A parabolic quantum dot with Rashba coupling and an exchange field

An electron in the continuum plane has H = ½π² + ½r² + 1.5(σ_xπ_y − σ_yπ_x) − 0.25σ_z, with π = p, Pauli matrices σ and ħ = m = e = 1. Enclose E, the lowest level with J = L_z + σ_z/2 = −1/2.

Bounds, including intermediate ones, are rounded outwards (lower ones down, upper ones up). Relative gaps and percentages come from the printed numbers.

With n₊ and n₋ circular quanta, L_z = n₊ − n₋ and the energy is 1 + n₊ + n₋ − 0.25σ_z. The coupling raises n₊ while turning ↑ to ↓, with the squared element 2.25(n₊ + 1), and raises n₋ while turning ↓ to ↑, with 2.25(n₋ + 1). The sector is a chain with energies aᵢ and bonds bᵢ from i to i + 1:
i | n₊, n₋, spin | aᵢ | bᵢ²
0 | 0, 0, ↓ | 1.25 | 2.25
1 | 0, 1, ↑ | 1.75 | 2.25
2 | 1, 1, ↓ | 3.25 | 4.5
3 | 1, 2, ↑ | 3.75 | 4.5
4 | 2, 2, ↓ | 5.25 | 6.75
5 | 2, 3, ↑ | 5.75 | 6.75
6 | 3, 3, ↓ | 7.25 | 9
7 | 3, 4, ↑ | 7.75 | 9
8 | 4, 4, ↓ | 9.25 | 11.25
9 | 4, 5, ↑ | 9.75 | 11.25
10 | 5, 5, ↓ | 11.25 | 13.5
11 | 5, 6, ↑ | 11.75 | 13.5

Read as a gauge field, the coupling costs 2.25, and the diamagnetic inequality gives H ≥ 1 − 2.25 − 0.25 = −1.5.

Cutting the chain gives upper bounds. For lower bounds, Cauchy–Schwarz trades each bond b of the tail for shifts −w and −b²/w of its two sites. If the tail then stays above ε, there are at most as many levels below ε as negative pivots dᵢ = aᵢ − ε − bᵢ²/dᵢ₊₁.

Keep 5 sites, with w alternating between 1.4 and 1.2 from b₄ on. Site 5 becomes 5.75 − 1.2 − 6.75/1.4 ≥ −0.272, and site 6 becomes 7.25 − 1.4 − 6.75/1.2 ≥ 0.225. Every two sites these rise by 0.39 and 0.13. At ε = −0.498:
  d₄ = 5.748 − 1.4 ≈ 4.348
  d₃ = 4.248 − 4.5/4.348 ≈ 3.21304
  d₂ = 3.748 − 4.5/3.21304 ≈ 2.34746
  d₁ = 2.248 − 2.25/2.34746 ≈ 1.28952
  d₀ = 1.748 − 2.25/1.28952 ≈ 0.0032
With no negative pivots, E ≥ −0.498. The plain cut at ε = −0.479 has
  d₄ = 5.729
  d₃ = 4.229 − 4.5/5.729 ≈ 3.4435
  d₂ = 3.729 − 4.5/3.4435 ≈ 2.4222
  d₁ = 2.229 − 2.25/2.4222 ≈ 1.3001
  d₀ = 1.729 − 2.25/1.3001 ≈ −0.0016
With one negative pivot, E ≤ −0.479.

Keep 10 sites, with w alternating between 1.2 and 1.3 from b₉ on. Site 10 becomes 11.25 − 1.3 − 11.25/1.2 ≥ 0.5750000, and site 11 becomes 11.75 − 1.2 − 13.5/1.3 ≥ 0.1653846. Every two sites these rise by 0.13 and 0.27. At ε = −0.4952184:
  d₉ = 10.2452184 − 1.2 ≈ 9.0452184
  d₈ = 9.7452184 − 11.25/9.0452184 ≈ 8.501467337
  d₇ = 8.2452184 − 9/8.501467337 ≈ 7.186577622
  d₆ = 7.7452184 − 9/7.186577622 ≈ 6.492883774
  d₅ = 6.2452184 − 6.75/6.492883774 ≈ 5.205618704
  d₄ = 5.7452184 − 6.75/5.205618704 ≈ 4.448542561
  d₃ = 4.2452184 − 4.5/4.448542561 ≈ 3.2336511421
  d₂ = 3.7452184 − 4.5/3.2336511421 ≈ 2.353602607
  d₁ = 2.2452184 − 2.25/2.353602607 ≈ 1.289237134
  d₀ = 1.7452184 − 2.25/1.289237134 ≈ 0.00000029
With no negative pivots, E ≥ −0.4952184. The plain cut at ε = −0.4952162 has
  d₉ = 10.2452162
  d₈ = 9.7452162 − 11.25/10.2452162 ≈ 8.64714274
  d₇ = 8.2452162 − 9/8.64714274 ≈ 7.20440997
  d₆ = 7.7452162 − 9/7.20440997 ≈ 6.49598135
  d₅ = 6.2452162 − 6.75/6.49598135 ≈ 5.206112232
  d₄ = 5.7452162 − 6.75/5.206112232 ≈ 4.448663283
  d₃ = 4.2452162 − 4.5/4.448663283 ≈ 3.233676393
  d₂ = 3.7452162 − 4.5/3.233676393 ≈ 2.353611273
  d₁ = 2.2452162 − 2.25/2.353611273 ≈ 1.289238454
  d₀ = 1.7452162 − 2.25/1.289238454 ≈ −0.00000013
With one negative pivot, E ≤ −0.4952162.

In exact arithmetic, with gaps relative to the oscillator energy 1:
sites | first w | lower | upper | relative gap | seconds
1 | 1.9 | −0.7 | 1.3 | 2.0 | 0.03
2 | 1.2 | −0.65 | −0.02 | 0.63 | 0.04
3 | 1.5 | −0.52 | −0.31 | 0.21 | 0.04
4 | 1.2 | −0.511 | −0.440 | 0.071 | 0.04
5 | 1.4 | −0.498 | −0.479 | 0.019 | 0.04
6 | 1.2 | −0.4960 | −0.4918 | 0.0042 | 0.04
8 | 1.2 | −0.49524 | −0.49511 | 1.3e-4 | 0.04
10 | 1.2 | −0.4952184 | −0.4952162 | 2.2e-6 | 0.04
12 | 1.2 | −0.495218055 | −0.495218031 | 2.4e-8 | 0.04

The eigenstate's weights on sites 0 to 9 are about 0.3115, 0.4217, 0.1713, 0.0737, 0.0167, 0.0042, 6.7e-4, 1.2e-4, 1.4e-5 and 1.9e-6 (uncertified). The unrounded weights of all sites give ⟨σ_z⟩ ≈ −0.001. Second-order perturbation theory from site 0 gives 1.25 − 2.25/0.5 ≈ −3.250, which is below the best lower bound by 275% of 1.

The lowest level at six values of J:
J | without the coupling | lower | upper
3/2 | 1.75 | −0.12197 | −0.12196
1/2 | 0.75 | −0.55307 | −0.55306
−1/2 | 1.25 | −0.49522 | −0.49521
−3/2 | 2.25 | −0.06658 | −0.06657
−5/2 | 3.25 | 0.48120 | 0.48121
−7/2 | 4.25 | 1.09475 | 1.09476
Of these, J = 1/2 is the lowest.